Temple and Lehmann bounds for the field of an exponential charge in the s wave

In the continuum in three dimensions, H = −½∇² + V(r) in atomic units, with V(r) = −1/r + (1/r + 1)e^(−2r). Bound the lowest level E with ℓ = 0, using N-term polynomials in r times r e^(−0.6r) or in r² times r e^(−0.1r²) as reduced radial functions. Errors are relative to the binding energy.

Bounds are rounded outwards (lower ones down, upper ones up), and Temple's parameter ρ is rounded down. Errors and the gap come from the printed numbers.

Temple's bound, E ≥ ⟨H⟩ − σ²/(ρ − ⟨H⟩) with σ² = ⟨H²⟩ − ⟨H⟩², follows from (H − E)(H − ρ) ≥ 0. It needs a ρ above ⟨H⟩ and no higher than the rest of this sector's spectrum. Interval arithmetic shows V ≥ −0.0034 − 0.985/r. That Coulomb potential, a constant plus ½[−b/r] with b = 1.97, adds ½[−b²/(2n + 2)²] to that constant for n nodes. It therefore has its second level at −0.0034 + ½[−(1.97/4)²] ≈ −0.1247, so take ρ = −0.125. For reference, node counting gives −0.29272452 < E < −0.29272451. The tables give the N-term Ritz upper bound, that state's variance and Temple bound, and Lehmann's lower bound. Brackets give errors from the middle of the node count's interval.

For u = r e^(−0.6r), Hu/u = −0.4/r − 0.18 + e^(−2r)/r + e^(−2r). ⟨1/r⟩ = 3/5 = 0.6, ⟨e^(−2r)/r⟩ = 27/320 = 0.084375 and ⟨e^(−2r)⟩ = 27/512 ≈ 0.0527344, so ⟨H⟩ ≈ −0.282891. The square is 0.16/r² + 0.144/r + 0.0324 − 0.8e^(−2r)/r² − 1.16e^(−2r)/r − 0.36e^(−2r) + e^(−4r)/r² + 2e^(−4r)/r + e^(−4r), so ⟨H²⟩ ≈ 0.11520 + 0.08640 + 0.03240 − 0.21600 − 0.09788 − 0.01898 + 0.16615 + 0.06391 + 0.01229 ≈ 0.14349 and σ² ≈ 0.06346. Temple subtracts 0.06346/0.1579 ≈ 0.4019.
With u normalized and ru added, the matrices of 1, H and H² are S ≈ [[1, 2.5], [2.5, 8.33333]], H ≈ [[−0.282891, −0.747827], [−0.747827, −1.88876]] and G ≈ [[0.143489, 0.110043], [0.110043, 0.728529]]. From the unrounded entries, Ritz's equation is λ² + 0.243384λ − 0.0119673 ≈ 0. Lehmann's bound, the best Temple bound in the span, is the root below ρ of det(G − ρH − λ(H − ρS)), here λ² − 2.77835λ − 0.949971 ≈ 0.
N | Ritz | its σ² | its Temple bound | Lehmann
1 | −0.2828 (3.4%) | 0.06346 | −0.685 (134%) | −0.685 (134%)
2 | −0.2853 (2.5%) | 0.03523 | −0.506 (73%) | −0.308 (5.2%)
3 | −0.2908 (0.66%) | 0.00801 | −0.340 (16%) | −0.2990 (2.1%)
4 | −0.29242 (0.10%) | 0.000833 | −0.2974 (1.6%) | −0.29370 (0.33%)
6 | −0.2927166 (0.0027%) | 0.000292 | −0.2945 (0.61%) | −0.29328 (0.19%)
8 | −0.2927182 (0.0022%) | 0.000243 | −0.2942 (0.50%) | −0.29296 (0.080%)
At N = 8 (70 ms), the Ritz state's innermost 1% of probability carries 93% of σ², and its outermost 1% carries under 1%. The node count's ρ = −0.096 would take Lehmann's bound to −0.29289 (0.057%).

For u = r e^(−0.1r²), Hu/u = −1/r + 0.3 − 0.02r² + e^(−2r)/r + e^(−2r). ⟨1/r⟩ = 0.4√5/√π ≈ 0.504627, ⟨r²⟩ = 7.5, ⟨e^(−2r)/r⟩ ≈ 0.0399739 and ⟨e^(−2r)⟩ ≈ 0.0324567, so ⟨H⟩ ≈ −0.282196. The square is 1/r² − 0.6/r + 0.09 + 0.04r − 0.012r² + 0.0004r⁴ − 2e^(−2r)/r² − 1.4e^(−2r)/r + 0.6e^(−2r) − 0.04r e^(−2r) − 0.04r²e^(−2r) + e^(−4r)/r² + 2e^(−4r)/r + e^(−4r), so ⟨H²⟩ ≈ 0.40000000 − 0.30277590 + 0.09000000 + 0.10092530 − 0.09000000 + 0.03750000 − 0.18586104 − 0.05596348 + 0.01947403 − 0.00150344 − 0.00221982 + 0.04928558 + 0.02354149 + 0.00550650 ≈ 0.0879092 and σ² ≈ 0.008275. Temple subtracts 0.008275/0.1572 ≈ 0.05264.
Adding r²u gives S ≈ [[1, 7.5], [7.5, 93.75]], H ≈ [[−0.282196, −2.05505], [−2.05505, −14.6187]] and G ≈ [[0.0879092, 0.646443], [0.646443, 5.47267]]. From the unrounded entries, Ritz's equation is λ² + 0.273300λ − 0.00261089 ≈ 0. Lehmann's is λ² + 0.182888λ − 0.0505797 ≈ 0.
N | Ritz | its σ² | its Temple bound | Lehmann
1 | −0.282 (3.7%) | 0.00827 | −0.335 (14%) | −0.335 (14%)
2 | −0.2825 (3.5%) | 0.00814 | −0.335 (14%) | −0.335 (14%)
3 | −0.2908 (0.66%) | 0.00312 | −0.310 (5.9%) | −0.308 (5.2%)
4 | −0.2911 (0.55%) | 0.00255 | −0.307 (4.9%) | −0.306 (4.5%)
6 | −0.29234 (0.13%) | 0.000993 | −0.2983 (1.9%) | −0.2978 (1.7%)
8 | −0.29260 (0.043%) | 0.000447 | −0.2953 (0.88%) | −0.2951 (0.81%)
At N = 8 (1.5 s), the Ritz state's innermost 1% of probability carries 25% of σ², and its outermost 1% carries 6%.

With ρ = −0.125, the tables give at best −0.29296 ≤ E ≤ −0.2927182, a gap of 0.083%.